Quantum free energy of a tilted quartic well at T = 1/2

With ħ and Boltzmann's constant 1, H = p²/2 + V on the whole line, and V = (1/4)x⁴ + (1/2)x² + x. Bound F = −T ln Z, where Z = tr e^(−H/T).

Bounds are rounded outwards (lower ones down, upper ones up), and the gaps between them come from the printed numbers, unless stated otherwise.

Take a Gaussian state centred at −4/9 with variances 1/3 in x and 6/7 in p. By Wick, ⟨x⁴⟩ ≈ 0.7674 and ⟨x²⟩ ≈ 0.53086, so ⟨H⟩ ≈ 0.42857 + 0.19185 + 0.26543 − 0.44444 ≈ 0.4414. The variances' product is (n + ½)² = 2/7, and that Bose occupation n gives the entropy S = (n + 1)ln(n + 1) − n ln n ≈ 0.1513. Any state has ⟨H⟩ − TS ≥ F (Gibbs–Bogoliubov), so F ≤ 0.3658.

Oscillator states |n⟩ of frequency 11/7 about −3/7 have ⟨H⟩ ≈ 0.15186n² + 1.4311n + 0.38724, whose lowest values are 0.387, 1.970, 3.857, 6.047, 8.541. By Peierls's inequality their Boltzmann factors sum to at most Z, so all those with n ≤ 39 together give F ≤ 0.3662.

From below, V = (5/6)x² + x − 1/9 + P with P = (1/4)(x² − 2/3)² ≥ 0. Dropping P lowers every level, and leaves a harmonic well with floor −37/90 at −3/5 and ω² = 5/3. The floor plus T ln(2 sinh(ω/2T)), about −0.41111 + 0.60618, gives F ≥ 0.1950.

Golden–Thompson, tr e^(A+B) ≤ tr e^A e^B, puts F above its classical value: Z ≤ √(T/2π) ∫e^(−V/T). The first factor is 0.2821, and interval arithmetic puts the integral at most 2.5884, so F ≥ 0.1572. Keeping ω²(x + 1/2)²/2 with the kinetic energy, for ω = 3/2, Mehler's kernel gives Z ≤ √(ω/(2π sinh(ω/T))) ∫exp((κ(x + 1/2)² − V)/T) with κ = ω²/2 − Tω tanh(ω/2T) ≈ 0.4461. The first factor is 0.15437, and with κ unrounded the integral is at most 3.348, so F ≥ 0.3300.

Jensen's inequality for paths about their centroid (Feynman–Hibbs) smears V with variance 1/(12T) = 1/6 into (1/4)x⁴ + (3/4)x² + x + 5/48. The same formula then bounds Z from below, with an integral of at least 1.67587, so F ≤ 0.3746. Binding paths to their centroid with frequency ω = 5/3 (Feynman–Kleinert) cuts the variance to v = (T/ω²)(u coth u − 1) ≈ 0.1422, where u = ω/2T, and adds T ln(sinh u/u) − ω²v/2 ≈ 0.0157. The potential is then about 0.25x⁴ + 0.7133x² + x + 0.1020. Unrounded, it gives an integral of at least 1.7344, so F ≤ 0.3575.

Another split, picked for its gap in a larger basis, is V = 2x² + x − 9/4 + P with P = (1/4)(x² − 3)². Now keep P, and let Π project on the harmonic well's lowest states. The levels of ΠHΠ bound F from above. Replacing P by the smaller PΠ(ΠPΠ)⁻¹ΠP (Bazley–Fox) bounds it from below, and changes only finitely many harmonic levels, so the rest sum exactly. Gaps are relative to the estimated mean energy above V's minimum, Δ ≈ 0.845.
states | F ≥ | F ≤ | gap/Δ | time
2 | 0.333 | 0.409 | 9.0% | <0.01 s
4 | 0.3539 | 0.3553 | 0.17% | <0.01 s
6 | 0.35414 | 0.35433 | 0.022% | <0.01 s
8 | 0.354155 | 0.354170 | 0.0018% | <0.01 s
12 | 0.3541570 | 0.3541572 | 2.4×10⁻⁵% | <0.01 s
With 8 states the first levels lie in [0.3773, 0.3774], [1.9169, 1.9171], [3.6219, 3.6224], [5.497, 5.499], [7.51, 7.56]. With the first split, 12 states would leave an unrounded gap of 0.00050% of Δ.

These are the bounds on F over a range of temperatures, with each simple method's parameters chosen anew.
T | harmonic: F ≥ | classical: F ≥ | Mehler: F ≥ | 12 states | Gaussian: F ≤ | Peierls: F ≤ | Hibbs: F ≤ | Kleinert: F ≤
2 | −1.152 | −0.848 | −0.788 | [−0.776, −0.775] | −0.718 | −0.727 | −0.775 | −0.775
1 | −0.072 | 0.029 | 0.128 | [0.146, 0.147] | 0.171 | 0.169 | 0.150 | 0.148
1/2 | 0.195 | 0.157 | 0.330 | [0.354, 0.355] | 0.366 | 0.367 | 0.375 | 0.358
1/4 | 0.232 | 0.055 | 0.338 | [0.376, 0.377] | 0.387 | 0.386 | 0.482 | 0.384
1/8 | 0.234 | −0.083 | 0.317 | [0.377, 0.378] | 0.387 | 0.387 | 0.839 | 0.386